Sturmian bounds for HeH₅⁶⁺ as a piece of the face-centred cubic lattice

Nuclei 1–6, of charges 1, 1, 1, 2, 1, 1, are fixed at (0,0,1), (0,1,0), (0,1,2), (1,0,0), (1,0,2) and (1,1,3), in units of 1/√2. An electron in ℝ³, at distances r₁, …, r₆ from them, has H = −½Δ − 1/r₁ − 1/r₂ − 1/r₃ − 2/r₄ − 1/r₅ − 1/r₆ in atomic units. We enclose its ground energy E.

Bounds are rounded outwards (lower ones down, upper ones up), and the ratios Mv/v up for E's lower bound and down for its upper one. Gaps and percentages of −E come from the printed bounds.

The point group is C₁, and no two sites are equivalent. The table gives the distances Rᵢⱼ, the potential of the other charges Zⱼ, and ⟨H⟩ (rounded up) in each nucleus's own 1s orbital. Distances, overlaps and matrices are shown rounded, but used unrounded.
site | to 1 | to 2 | to 3 | to 4 | to 5 | to 6 | Σ Zⱼ/Rᵢⱼ | 1s energy
1 | 0 | 1 | 1 | 1 | 1 | 1.73 | 5.58 | −4.67
2 | 1 | 0 | 1.41 | 1 | 1.73 | 2.24 | 4.73 | −4.25
3 | 1 | 1.41 | 0 | 1.73 | 1 | 1 | 4.86 | −4.35
4 | 1 | 1 | 1.73 | 0 | 1.41 | 2.24 | 3.73 | −5.60
5 | 1 | 1.73 | 1 | 1.41 | 0 | 1 | 4.99 | −4.42
6 | 1.73 | 2.24 | 1 | 2.24 | 1 | 0 | 3.92 | −3.77
Site 4 gives E ≤ −5.60, and merging all 7 units of charge gives E ≥ −24.5.

In the inner product of −½Δ + k²/2, k/rᵢ = Σₙ Pᵢₙ/n, where Pᵢₙ projects on the n² Sturmians of shell n about site i (hydrogen orbitals, all with exponent k). So H ≥ −k²/2 exactly when K = Σ ZᵢPᵢₙ/n is at most k (Birman–Schwinger). Past shell N, replacing 1/n by 1/(N+1) raises K and gives a lower bound on E, while replacing it by 0 gives an upper bound. As Σₙ Pᵢₙ = 1, either leaves a finite matrix.

For N = 1, K ≤ 3.5 + ½Σ ZᵢPᵢ₁, and that sum's nonzero eigenvalues are those of Mᵢⱼ = S(Rᵢⱼ)Zⱼ, with the overlap S(R) = (1+kR)e^(−kR). For a positive v, the top one lies between the least and greatest (Mv)ᵢ/vᵢ (Collatz–Wielandt). At k = 4.6, S(1) = 0.056, S(1.41) = 0.011, S(1.73) = 0.0031 and the rest are under 0.0005. Here are M and a v:
M | 1 | 2 | 3 | 4 | 5 | 6 | v | Mv/v
1 | 1 | 0.056 | 0.056 | 0.113 | 0.056 | 0.003 | 1 | 1.285
2 | 0.056 | 1 | 0.011 | 0.113 | 0.003 | <0.001 | 1 | 1.184
3 | 0.056 | 0.011 | 1 | 0.006 | 0.056 | 0.056 | 1 | 1.187
4 | 0.056 | 0.056 | 0.003 | 2 | 0.011 | <0.001 | 1 | 2.128
5 | 0.056 | 0.003 | 0.056 | 0.022 | 1 | 0.056 | 1 | 1.195
6 | 0.003 | <0.001 | 0.056 | 0.001 | 0.056 | 1 | 1 | 1.117
So K ≤ 3.5 + 2.128/2 ≤ 4.6, and E ≥ −10.58.
For the upper bound, K ≥ Σ ZᵢPᵢ₁. At k = 2.45, S(1) = 0.298, S(1.41) = 0.140, S(1.73) = 0.075 and S(2.24) = 0.027. Here are M and a v:
M | 1 | 2 | 3 | 4 | 5 | 6 | v | Mv/v
1 | 1 | 0.298 | 0.298 | 0.595 | 0.298 | 0.075 | 9 | 2.480
2 | 0.298 | 1 | 0.140 | 0.595 | 0.075 | 0.027 | 7 | 2.664
3 | 0.298 | 0.140 | 1 | 0.151 | 0.298 | 0.298 | 5 | 2.658
4 | 0.298 | 0.298 | 0.075 | 2 | 0.140 | 0.027 | 13 | 2.466
5 | 0.298 | 0.075 | 0.298 | 0.279 | 1 | 0.298 | 6 | 2.536
6 | 0.075 | 0.027 | 0.298 | 0.054 | 0.298 | 1 | 3 | 2.615
So K reaches 2.466 ≥ 2.45, and E ≤ −3.00125.

More shells, with k tuned, give these bounds in interval arithmetic.
N | functions | tail 7/(N+1) | lower | upper | gap/(−E) | time
1 | 6 | 7/2 | −10.2 | −3.0 | 116% | 30 ms
2 | 30 | 7/3 | −7.16 | −4.60 | 41% | 30 ms
3 | 84 | 7/4 | −6.47 | −5.60 | 14% | 40 ms
4 | 180 | 7/5 | −6.31 | −5.97 | 5.5% | 80 ms
6 | 546 | 1 | −6.232 | −6.147 | 1.4% | 0.4 s
8 | 1224 | 7/9 | −6.215 | −6.178 | 0.60% | 2.7 s
9 | 1710 | 7/10 | −6.212 | −6.184 | 0.45% | 4.8 s
From N = 6 to 9 the gap falls like N^−2.7. The upper bound passes site 4's −5.60 by N = 4. An uncertified Ritz calculation in 303 Gaussians gives −6.201.

A cut only misprices the weight beyond it. Here, uncertified, are the N = 9 trial state's weights ⟨Pᵢₙ⟩ in percent, the Gaussians' ⟨1/rᵢ⟩ = −∂E/∂Zᵢ, and the same derivative of the N = 2 lower bound.
site | n=1 | 2 | 3 | 4 | 5 | 6 | n>6 | ⟨1/rᵢ⟩ | at N=2
1 | 31.5 | 43.4 | 18.4 | 3.1 | 1.5 | 0.5 | 1.6 | 1.38 | 1.42
2 | 14.7 | 37.8 | 34.6 | 8.0 | 2.1 | 0.9 | 1.9 | 1.10 | 1.35
3 | 9.1 | 24.3 | 32.2 | 20.4 | 6.6 | 2.5 | 4.9 | 0.892 | 1.13
4 | 44.3 | 31.5 | 17.5 | 4.9 | 1.0 | 0.3 | 0.5 | 1.58 | 3.03
5 | 12.1 | 29.0 | 33.5 | 16.6 | 3.8 | 1.8 | 3.2 | 0.985 | 1.16
6 | 1.5 | 7.7 | 20.1 | 27.9 | 22.1 | 9.7 | 11.0 | 0.597 | 1.08
So ⟨−½Δ⟩ ≈ −6.201 + 1.38 + 1.10 + 0.892 + 2×1.58 + 0.985 + 0.597 ≈ 1.9. Cutting only some sites from 6 shells to 2 drops the lower bound from −6.232 to −6.487 for {6} (4.1% of −E), −6.359 for {3} (2.1%), −6.323 for {5} (1.5%), −6.278 for {2} (0.74%), −6.272 for {4} (0.65%) and −6.265 for {1} (0.53%).

Changing the charge of {5}, at N = 6:
charge | E
0.25 | [−5.557, −5.464]
0.5 | [−5.771, −5.680]
0.75 | [−5.995, −5.907]
1 | [−6.232, −6.147]
1.25 | [−6.486, −6.407]
1.5 | [−6.768, −6.692]
E is concave in it, with slope −⟨1/r₅⟩. So the chords from 1 to 0.25 and 1.5 prove 0.78 ≤ ⟨1/r₅⟩ ≤ 1.25.